Quantum free energy of two coupled double wells at T = 1

With ħ and Boltzmann's constant 1, H = (p_x² + p_y²)/2 + V on the whole plane, and V = −(1/2)x² − (1/2)xy − (1/2)y² + (1/4)x⁴ + (1/4)y⁴. Bound F = −T ln Z, where Z = tr e^(−H/T).

Bounds are rounded outwards (lower ones down, upper ones up), and the gaps between them come from the printed numbers, unless stated otherwise.

Take a Gaussian state centred at 0 with covariances [4/5, 1/5; 1/5, 4/5] in position and [7/6, 0; 0, 7/6] in momentum. By Wick, ⟨x⁴⟩ = 48/25, ⟨y⁴⟩ = 48/25, ⟨x²⟩ = 4/5, ⟨xy⟩ = 1/5 and ⟨y²⟩ = 4/5, so ⟨H⟩ = 7/6 + 12/25 + 12/25 − 2/5 − 1/10 − 2/5 = 92/75. The covariances' product has eigenvalues (n + ½)² = 7/10, 7/6, and those Bose occupations give the entropy S = Σ[(n + 1)ln(n + 1) − n ln n] ≈ 1.7932. Any state has ⟨H⟩ − TS ≥ F (Gibbs–Bogoliubov), so F ≤ −0.5665.

Oscillator states |n,m⟩ of frequencies 6/5 and 6/5 have ⟨H⟩ = (25/96)n² + (25/96)m² + (71/160)n + (71/160)m + 71/160, whose lowest values are 0.444, 1.148, 1.148, 1.852, 2.373, 2.373. By Peierls's inequality their Boltzmann factors sum to at most Z, so all those with n, m ≤ 17 together give F ≤ −0.5794.

From below, V = (2/5)x² − (1/2)xy + (2/5)y² − 81/50 + P with P = (1/4)(x² − 9/5)² + (1/4)(y² − 9/5)² ≥ 0. Dropping P lowers every level, and leaves a harmonic well with floor −81/50, Hessian [4/5, −1/2; −1/2, 4/5] and ω² = 3/10, 13/10. The floor plus Σ T ln(2 sinh(ω/2T)), about −1.62000 − 0.58952 + 0.18477, gives F ≥ −2.0248.

Golden–Thompson, tr e^(A+B) ≤ tr e^A e^B, puts F above its classical value: Z ≤ (T/2π) ∫e^(−V/T). The first factor is 0.15915, and interval arithmetic puts the integral at most 17.495, so F ≥ −1.0241.

Jensen's inequality for paths about their centroid (Feynman–Hibbs) smears V with variance 1/(12T) = 1/12 into (1/4)x⁴ + (1/4)y⁴ − (3/8)x² − (1/2)xy − (3/8)y² − 7/96. The same formula then bounds Z from below, with an integral of at least 14.311, so F ≤ −0.8231.

Another split, picked for its gap in a larger basis, is V = (3/2)x² − (1/2)xy + (3/2)y² − 8 + P with P = (1/4)(x² − 4)² + (1/4)(y² − 4)². Now keep P, and let Π project on the harmonic well's states of few quanta. The levels of ΠHΠ bound F from above. Replacing P by the smaller PΠ(ΠPΠ)⁻¹ΠP (Bazley–Fox) bounds it from below, and changes only finitely many harmonic levels, so the rest sum exactly. Gaps are relative to the estimated mean energy above V's minimum, Δ ≈ 2.22.
quanta | states | F ≥ | F ≤ | gap/Δ | time
1 | 3 | −4.286 | 0.041 | 195% | <0.01 s
2 | 6 | −2.999 | −0.363 | 119% | <0.01 s
4 | 15 | −1.197 | −0.733 | 21% | <0.01 s
6 | 28 | −0.861 | −0.815 | 2.1% | 0.01 s
8 | 45 | −0.8354 | −0.8288 | 0.30% | 0.02 s
12 | 91 | −0.83234 | −0.83216 | 0.0081% | 0.05 s
16 | 153 | −0.8322760 | −0.8322704 | 0.00025% | 0.1 s
22 | 276 | −0.8322744 | −0.8322742 | 9.0×10⁻⁶% | 0.2 s
With 28 states the first levels lie in [0.212, 0.215], [0.61, 0.63], [1.283, 1.294], [1.42, 1.45], [2.20, 2.22], [2.40, 2.53]. With the first split, 45 states would leave an unrounded gap of 6.1% of Δ. That split's harmonic bound beats the first row's lower bound.

These are the bounds on F over a range of temperatures, with each simple method's parameters chosen anew.
T | harmonic: F ≥ | classical: F ≥ | 276 states | Gaussian: F ≤ | Peierls: F ≤ | Hibbs: F ≤
2 | −4.980 | −3.387 | [−3.262, −3.261] | −2.853 | −2.953 | −3.259
1 | −2.025 | −1.025 | [−0.833, −0.832] | −0.566 | −0.579 | −0.823
1/2 | −0.998 | −0.362 | [−0.051, −0.050] | 0.127 | 0.165 | −0.012
1/4 | −0.685 | −0.348 | [0.163, 0.164] | 0.287 | 0.341 | 0.281